Local energies of the transverse-field Ising chain

Each site n ∈ ℤ has a spin ½, with Pauli matrices Xₙ, Yₙ, Zₙ, and

H = Σₙ [−ZₙZₙ₊₁ − 0.75 Xₙ].

Bound the ground-state energy per site, e, by Barta's inequality with Jastrow functions.

Bounds are rounded outwards (lower ones down, upper ones and ⟨H⟩ up). Gaps come from the printed bounds.

No off-diagonal element in the z basis is positive. The ground state is then nonnegative, so for any ψ > 0, e is an average of the local energy Hψ/ψ per site over configurations, and at least its minimum.

For ψ = 1 the local energy is −1.75 on the repeated pattern ↑, 0.25 on ↑↓, −5/12 on ↑↑↓ and −0.75 on ↑↑↑↓, and a search of all patterns finds nothing lower than −1.75.

For ψ = Πₙ u^((1/2) ZₙZₙ₊₁), lowering Zₙ multiplies ψ by u^(−Zₙ₋₁ − Zₙ₊₁) (with the values before the move).

pattern | local energy | at u = 5/3
↑ | −1 − 0.75u⁻² | −1.2700
↑↓ | 1 − 0.75u² | −1.0833
↑↑↓ | −1/6 − 0.25u² | −0.8611
↑↑↑↓ | −0.375 − 0.1875(u⁻² + u²) | −0.9633

Each piece of the local energy depends on at most three consecutive spins, so a configuration is a path through overlapping words, and the lowest is a cycle. The table shows a few, including the lowest from a search of them all, the pattern ↑, so e ≥ −1.27. In units of 1/300, the pieces that depend on a word's last spin and on none later add up to −381 on ↑↑↑, 75 on ↑↑↓, −325 on ↑↓↑, −525 on ↑↓↓, −525 on ↓↑↑, −325 on ↓↑↓, 75 on ↓↓↑, −381 on ↓↓↓. With V equal to 0 on ↑↑, −144 on ↑↓, −144 on ↓↑, 0 on ↓↓, adding V(word without its first spin) − V(word without its last) brings each to −381 or more.

For ψ = Πₙ u^((1/2) ZₙZₙ₊₁) v^((1/2) ZₙZₙ₊₂), lowering Zₙ multiplies ψ by u^(−Zₙ₋₁ − Zₙ₊₁) v^(−Zₙ₋₂ − Zₙ₊₂).

pattern | local energy | at u = 5/3, v = 6/5
↑ | −1 − 0.75u⁻²v⁻² | −1.1875
↑↓ | 1 − 0.75u²v⁻² | −0.4468
↑↑↓ | −1/6 − 0.25u²v² | −1.1667
↑↑↑↓ | −0.1875(u⁻²v² + u²v²) − 0.375v⁻² | −1.1076
↑↑↓↓ | −0.75v² | −1.0800

With words of five spins, the search finds no cycle below the pattern ↑, so e ≥ −1.1875.

For ψ = Πₙ u^((1/2) ZₙZₙ₊₁) v^((1/2) ZₙZₙ₊₂) w^((1/2) ZₙZₙ₊₃), lowering Zₙ multiplies ψ by u^(−Zₙ₋₁ − Zₙ₊₁) v^(−Zₙ₋₂ − Zₙ₊₂) w^(−Zₙ₋₃ − Zₙ₊₃).

pattern | local energy | at u = 11/7, v = 16/13, w = 13/12
↑ | −1 − 0.75u⁻²v⁻²w⁻² | −1.17084
↑↓ | 1 − 0.75u²v⁻²w² | −0.4349
↑↑↓ | 1/3 − 0.5w⁻² − 0.25u²v²w⁻² | −0.8895
↑↑↑↓ | −0.1875(u⁻²v²w⁻² + u²v²w²) − 0.375v⁻² | −1.1687
↑↑↓↓ | −0.75v² | −1.1361
↑↑↑↓↓ | −0.5 − 0.15u⁻²v²w² − 0.3v²w² | −1.1413

With words of seven spins, the search finds no cycle below the pattern ↑, so e ≥ −1.1709.

A matrix-product state of bond dimension 16 gives e ≤ −1.1464. Each row below optimizes one factor for every product of z components of its type and of even degree. The factors printed above were simplified, so a row of the same type can do better. A gap is the distance to −1.1464 as a fraction of |e| ≈ 1.1464.

products | factors | e ≥ | gap | some lowest patterns | ⟨H⟩ in ψ | time
pairs, distance ≤ 1 | 1 | −1.25001 | 9.0% | ↑, ↑↓ | −1.062 | 0.01 s
pairs, distance ≤ 2 | 2 | −1.185 | 3.4% | ↑, ↑↑↓, ↑↑↓↓ | −1.099 | 0.01 s
pairs, distance ≤ 3 | 3 | −1.1702 | 2.1% | ↑, ↑↑↑↓, ↑↑↓↓ | −1.108 | 0.01 s
pairs, distance ≤ 4 | 4 | −1.166 | 1.7% | ↑, ↑↑↑↑↓, ↑↑↑↓↓ | −1.111 | 0.02 s
pairs, distance ≤ 5 | 5 | −1.164 | 1.5% | ↑, ↑↑↑↑↑↓, ↑↑↑↓↓↓ | −1.113 | 0.03 s
pairs, distance ≤ 6 | 6 | −1.162 | 1.4% | ↑, ↑↑↑↑↑↓↓, ↑↑↑↓↓↓↓ | not computed | 0.08 s
degree ≤ 4, distance ≤ 5 | 15 | −1.1520 | 0.49% | ↑, ↓, ↑↑↓ | −1.129 | 0.1 s
degree ≤ 4, distance ≤ 6 | 26 | −1.1502 | 0.33% | ↑, ↓, ↑↑↑↑↑↑↓ | not computed | 0.9 s

So local energies and that state give −1.1502 ≤ e ≤ −1.1464. The lower bound comes from the optimized factors of the row “degree ≤ 4, distance ≤ 6”, by a separate certificate that is not printed. For comparison, locally translation-invariant density matrices on six spins give e ≥ −1.1517 (0.1 s), a gap of 0.0053, which is 1.4 times wider than the 0.0038 of local energies.